Building the Kantorovich potential of five electrons on 9 sites of a square lattice

A finite lattice model has five electrons, at most one per site. The sites are A (0,0), B (1,0), C (2,0), D (3,0), E (1,1), F (2,1), G (3,1), H (4,1), J (2,2):

  A B C D
    E F G H
      J

The Coulomb pair energy 60/r is rounded to w = 60, 42, 30, 27, 21, 20, 19, 15 at squared distances r² = 1, 2, 4, 5, 8, 9, 10, 17. The mean occupations are ρ = A 0.45, B 0.6, C 0.75, D 0.95, E 0.3, F 0.4, G 0.55, H 0.75, J 0.25. A plan is a mixture of configurations (lists of occupied sites) with these means, and V is the least mean repulsion of any plan. No quantum state with these occupations has less.

The pair energies are
   B  C  D  E  F  G  H  J
A 60 30 20 42 27 19 15 21
B    60 30 60 42 27 19 27
C       60 42 60 42 27 30
D          27 42 60 42 27
E             60 30 20 42
F                60 30 60
G                   60 42
H                      27

Given any potential u on the sites, call a configuration's repulsion minus its sum of u its net energy. If c is the lowest of the 126 net energies, averaging gives V ≥ c + Σ u_i ρ_i. Start from the potential of ρ less the one unit of charge nearest the site (its own first), rounded: u = A 95, B 147, C 179, D 165, E 136, F 175, G 175, H 121, J 115. The lowest is ACDFH, with c = 353 − 95 − 179 − 165 − 175 − 121 = −382, so V ≥ −382 + 748.5 = 366.5.

If every lowest configuration has at most k electrons in a set S, but ρ(S) > k, raising u on S by δ gains δ(ρ(S) − k), until a fuller configuration ties. Each step scans many sets for an S with a large gain. It lists the configurations that are lowest, then one that ties with them soonest and its present net energy.
1. S = BG has ρ = 1.15 but gets none from ACDFH. ACEGH has 1 there, at 327 − 95 − 179 − 136 − 175 − 121 = −379, so δ = 3. Now u = (95, 150, 179, 165, 136, 175, 178, 121, 115), c = −382, V ≥ 369.95.
2. S = DGH has ρ = 2.25 but gets 2 from ACDFH, ACEGH, BCDGJ, BCGHJ. BDFGH has 3 there, at 412 − 150 − 165 − 175 − 178 − 121 = −377, so δ = 5. Now u = (95, 150, 179, 170, 136, 175, 183, 126, 115), c = −392, V ≥ 371.2.
3. S = ABCDGH has ρ = 4.05 but gets 4 from ACDFH, ACEGH, BCDGJ, BCGHJ, BDFGH. BCDGH has 5 there, at 427 − 150 − 179 − 170 − 183 − 126 = −381, so δ = 11. Now u = (106, 161, 190, 181, 136, 175, 194, 137, 115), c = −436, V ≥ 371.75.
4. S = ABDE has ρ = 2.3 but gets at most 2 from ACDFH, ACEGH, BCDGH, BCDGJ, BCGHJ, BDFGH. ACDEG has 3 there, at 372 − 106 − 190 − 181 − 136 − 194 = −435, so δ = 1. Now u = (107, 162, 190, 182, 137, 175, 194, 137, 115), c = −438, V ≥ 372.05.
5. S = ABDEHJ has ρ = 3.3 but gets 3 from ACDEG, ACDFH, ACEGH, BCDGH, BCDGJ, BDFGH. BCDHJ has 4 there, at 349 − 162 − 190 − 182 − 137 − 115 = −437, so δ = 1. Now u = (108, 163, 190, 183, 138, 175, 194, 138, 116), c = −441, V ≥ 372.35.
6. S = BCEF has ρ = 2.05 but gets 2 from ACDEG, ACDFH, ACEGH, BCDGH, BCDGJ, BCDHJ, BDEGH, BDFGH. BCDFH has 3 there, at 412 − 163 − 190 − 183 − 175 − 138 = −437, so δ = 4. Now u = (108, 167, 194, 183, 142, 179, 194, 138, 116), c = −449, V ≥ 372.55.
7. S = AB has ρ = 1.05 but gets 1 from ACDEG, ACDFH, ACEGH, BCDFH, BCDGH, BCDGJ, BCDHJ, BDEGH, BDFGH. ABDFH has 2 there, at 327 − 108 − 167 − 183 − 179 − 138 = −448, so δ = 1. Now u = (109, 168, 194, 183, 142, 179, 194, 138, 116), c = −450, V ≥ 372.6.

The lowest configurations can now be mixed into ρ, and such a plan attains the bound:
probability | configuration | repulsion | sum of u
0.3 | ACDFH | 30 + 20 + 27 + 15 + 60 + 60 + 27 + 42 + 42 + 30 = 353 | 803
0.2 | BCDGJ | 60 + 30 + 27 + 27 + 60 + 42 + 30 + 60 + 27 + 42 = 405 | 855
0.2 | BDEGH | 30 + 60 + 27 + 19 + 27 + 60 + 42 + 30 + 20 + 60 = 375 | 825
0.05 | ABDFH | 60 + 20 + 27 + 15 + 30 + 42 + 19 + 42 + 42 + 30 = 327 | 777
0.05 | ACDEG | 30 + 20 + 42 + 19 + 60 + 42 + 42 + 27 + 60 + 30 = 372 | 822
0.05 | ACEGH | 30 + 42 + 19 + 15 + 42 + 42 + 27 + 30 + 20 + 60 = 327 | 777
0.05 | BCDFH | 60 + 30 + 42 + 19 + 60 + 60 + 27 + 42 + 42 + 30 = 412 | 862
0.05 | BCDGH | 60 + 30 + 27 + 19 + 60 + 42 + 27 + 60 + 42 + 60 = 427 | 877
0.05 | BCDHJ | 60 + 30 + 19 + 27 + 60 + 27 + 30 + 42 + 27 + 27 = 349 | 799
Hence V = 0.3·353 + 0.2·405 + 0.2·375 + 0.05·327 + 0.05·372 + 0.05·327 + 0.05·412 + 0.05·427 + 0.05·349 = 372.6, which is 54.69 below the mean field, Σ_{i<j} w_ij ρ_i ρ_j = 427.29. Relative to that 54.69, the gap was 11% initially, 2.6% after step 2, 1.0% after step 4 and 0.091% after step 6.